Shifting the density of four strictly correlated dipoles on 8 sites of a square lattice

A finite lattice model has four dipoles, at most one per site. The sites are A (2,0), B (1,1), C (2,1), D (0,2), E (1,2), F (2,2), G (3,2), H (2,3):

      A
    B C
  D E F G
      H

The dipolar pair energy 216/r³ is rounded to w = 216, 76, 27, 19, 10, 8 at squared distances r² = 1, 2, 4, 5, 8, 9. For 0 ≤ x ≤ 0.6 the mean occupations are ρ = A 0.45, B 1 − x, C 0.65 − x, D 0.45, E 0.65 − x, F 0.4 + x, G 0.2 + x, H 0.2 + x. A plan is a mixture of configurations (lists of occupied sites) with these means, and V(x) is the least mean repulsion of any plan.

The pair energies are
   B   C  D   E   F   G   H
A 76 216 10  19  27  19   8
B    216 76 216  76  19  19
C        19  76 216  76  27
D           216  27   8  19
E               216  27  76
F                   216 216
G                        76

Lower bounds. For a potential u on the sites, let c be the least of repulsion minus summed u over the 70 configurations. Averaging over a plan gives V(x) ≥ c + Σ u_i ρ_i(x), a line of slope u_F + u_G + u_H − u_B − u_C − u_E. Each u below is optimal at the stated x, and a configuration that attains c is in brackets.
1. At x = 0, u = (189, 452, 527, 189, 527, 338, 0, 0) has c = 819 − 1695 = −876 (ABCE) and Σuρ = 1442.4 − 1168x, so V ≥ 566.4 − 1168x.
2. At x = 0.6, u = (0, 60, 217, 0, 217, 638, 255, 255) has c = 307 − 893 = −586 (ADFG) and Σuρ = 699.3 + 654x, so V ≥ 113.3 + 654x.
3. Lines 1 and 2 cross at x ≈ 0.25, where u = (0, 402, 338, 0, 338, 468, 130, 130) has c = 292 − 870 = −578 (ABDF) and Σuρ = 1080.6 − 350x, so V ≥ 502.6 − 350x.
4. Lines 1 and 3 cross at x ≈ 0.08, where u = (64, 272, 402, 64, 402, 338, 0, 0) has c = 292 − 738 = −446 (ABDF) and Σuρ = 987.4 − 738x, so V ≥ 541.4 − 738x.
5. Lines 2 and 3 cross at x ≈ 0.39, where u = (0, 115, 217, 0, 217, 513, 130, 130) has c = 292 − 628 = −336 (ABDF) and Σuρ = 654.3 + 224x, so V ≥ 318.3 + 224x.
6. Lines 1 and 4 cross at x ≈ 0.06, where u = (134, 342, 472, 134, 472, 338, 0, 0) has c = 292 − 948 = −656 (ABDF) and Σuρ = 1211.4 − 948x, so V ≥ 555.4 − 948x.
7. Lines 3 and 5 cross at x ≈ 0.32, where u = (0, 271, 338, 0, 338, 599, 130, 130) has c = 292 − 870 = −578 (ABDF) and Σuρ = 1002 − 88x, so V ≥ 424 − 88x.
8. Lines 2 and 5 cross at x ≈ 0.48, where u = (0, 115, 217, 0, 217, 583, 200, 200) has c = 422 − 898 = −476 (ABFH) and Σuρ = 710.3 + 434x, so V ≥ 234.3 + 434x.
9. Lines 5 and 7 cross at x ≈ 0.34, where u = (0, 201, 303, 0, 303, 599, 130, 130) has c = 292 − 800 = −508 (ABDF) and Σuρ = 886.5 + 52x, so V ≥ 378.5 + 52x.

Upper bounds. At both ends, and wherever the highest line changes, a plan attains it:
x = 0: 0.3 ABDF + 0.2 BCEG + 0.2 BCEH + 0.1 ABCE + 0.1 BCDE + 0.05 ABEF + 0.05 BCDF costs 0.3·292 + 0.2·630 + 0.2·630 + 0.1·819 + 0.1·819 + 0.05·630 + 0.05·630 = 566.4.
Lines 1 and 6, x = 11/220 = 0.05: 0.35 ABDF + 0.25 BCEG + 0.25 BCEH + 0.05 ABEF + 0.05 ACDE + 0.05 BCDF costs 0.35·292 + 0.25·630 + 0.25·630 + 0.05·630 + 0.05·556 + 0.05·630 = 508.
Lines 6 and 4, x = 14/210 = 1/15: 11/30 ABDF + 7/30 BCEG + 7/30 BCEH + 0.05 ABEF + 0.05 BCDF + 1/30 ACEH + 1/30 CDEG costs (11/30)·292 + (7/30)·630 + (7/30)·630 + 0.05·630 + 0.05·630 + (1/30)·422 + (1/30)·422 = 492.2.
Lines 4 and 3, x = 38.8/388 = 0.1: 0.4 ABDF + 0.2 BCEG + 0.2 BCEH + 0.1 CEGH + 0.05 ABEF + 0.05 BCDF costs 0.4·292 + 0.2·630 + 0.2·630 + 0.1·358 + 0.05·630 + 0.05·630 = 467.6.
Lines 3 and 7, x = 78.6/262 = 0.3: 0.3 CEGH + 0.2 ABDF + 0.2 ABFH + 0.2 BDFG + 0.05 ABEF + 0.05 BCDF costs 0.3·358 + 0.2·292 + 0.2·422 + 0.2·422 + 0.05·630 + 0.05·630 = 397.6.
Lines 7 and 9, x = 45.5/140 = 0.325: 0.275 CEGH + 0.225 ABDF + 0.225 ABFH + 0.225 BDFG + 0.025 CEFG + 0.025 CEFH costs 0.275·358 + 0.225·292 + 0.225·422 + 0.225·422 + 0.025·827 + 0.025·827 = 395.4.
Lines 9 and 5, x = 60.2/172 = 0.35: 0.25 ABFH + 0.25 BDFG + 0.25 CEGH + 0.15 ABDF + 0.05 AEFG + 0.05 CDFH costs 0.25·422 + 0.25·422 + 0.25·358 + 0.15·292 + 0.05·524 + 0.05·524 = 396.7.
Lines 5 and 8, x = 84/210 = 0.4: 0.3 ABFH + 0.3 BDFG + 0.2 CEGH + 0.05 ADFG + 0.05 ADFH + 0.05 AEFG + 0.05 CDFH costs 0.3·422 + 0.3·422 + 0.2·358 + 0.05·307 + 0.05·307 + 0.05·524 + 0.05·524 = 407.9.
Lines 8 and 2, x = 121/220 = 0.55: 0.45 BFGH + 0.2 ADFG + 0.2 ADFH + 0.05 AEFG + 0.05 CDFH + 0.05 CEGH costs 0.45·622 + 0.2·307 + 0.2·307 + 0.05·524 + 0.05·524 + 0.05·358 = 473.
x = 0.6: 0.4 BFGH + 0.15 ADFG + 0.15 ADFH + 0.1 AFGH + 0.1 DFGH + 0.05 AEFG + 0.05 CDFH costs 0.4·622 + 0.15·307 + 0.15·307 + 0.1·562 + 0.1·562 + 0.05·524 + 0.05·524 = 505.7.
Mixing neighbouring plans attains it in between, so V is exact throughout. Its greatest sag below its end-to-end chord is 138.45, and relative to that the largest gap was 101% with 2 lines, 28% with 3 or 4, 12% with 5 to 7 and 1.4% with 8.

At a kink two potentials are optimal, so their difference stops a combination of counts n from fluctuating:
x | slope | in every optimal plan
0.05 | −1168 → −948 | n(FGH) − n(B) = 0
1/15 | −948 → −738 | n(FGH) = 1
0.1 | −738 → −350 | n(BFGH) = 2
0.3 | −350 → −88 | n(F) − n(B) = 0
0.325 | −88 → 52 | 2n(B) + n(CE) = 2
0.35 | 52 → 224 | n(ADGH) = 2
0.4 | 224 → 434 | n(FGH) = 2
0.55 | 434 → 654 | n(FGH) − n(B) = 2
For any bias b between −738 and −350, V(x) − bx is least at x = 0.1.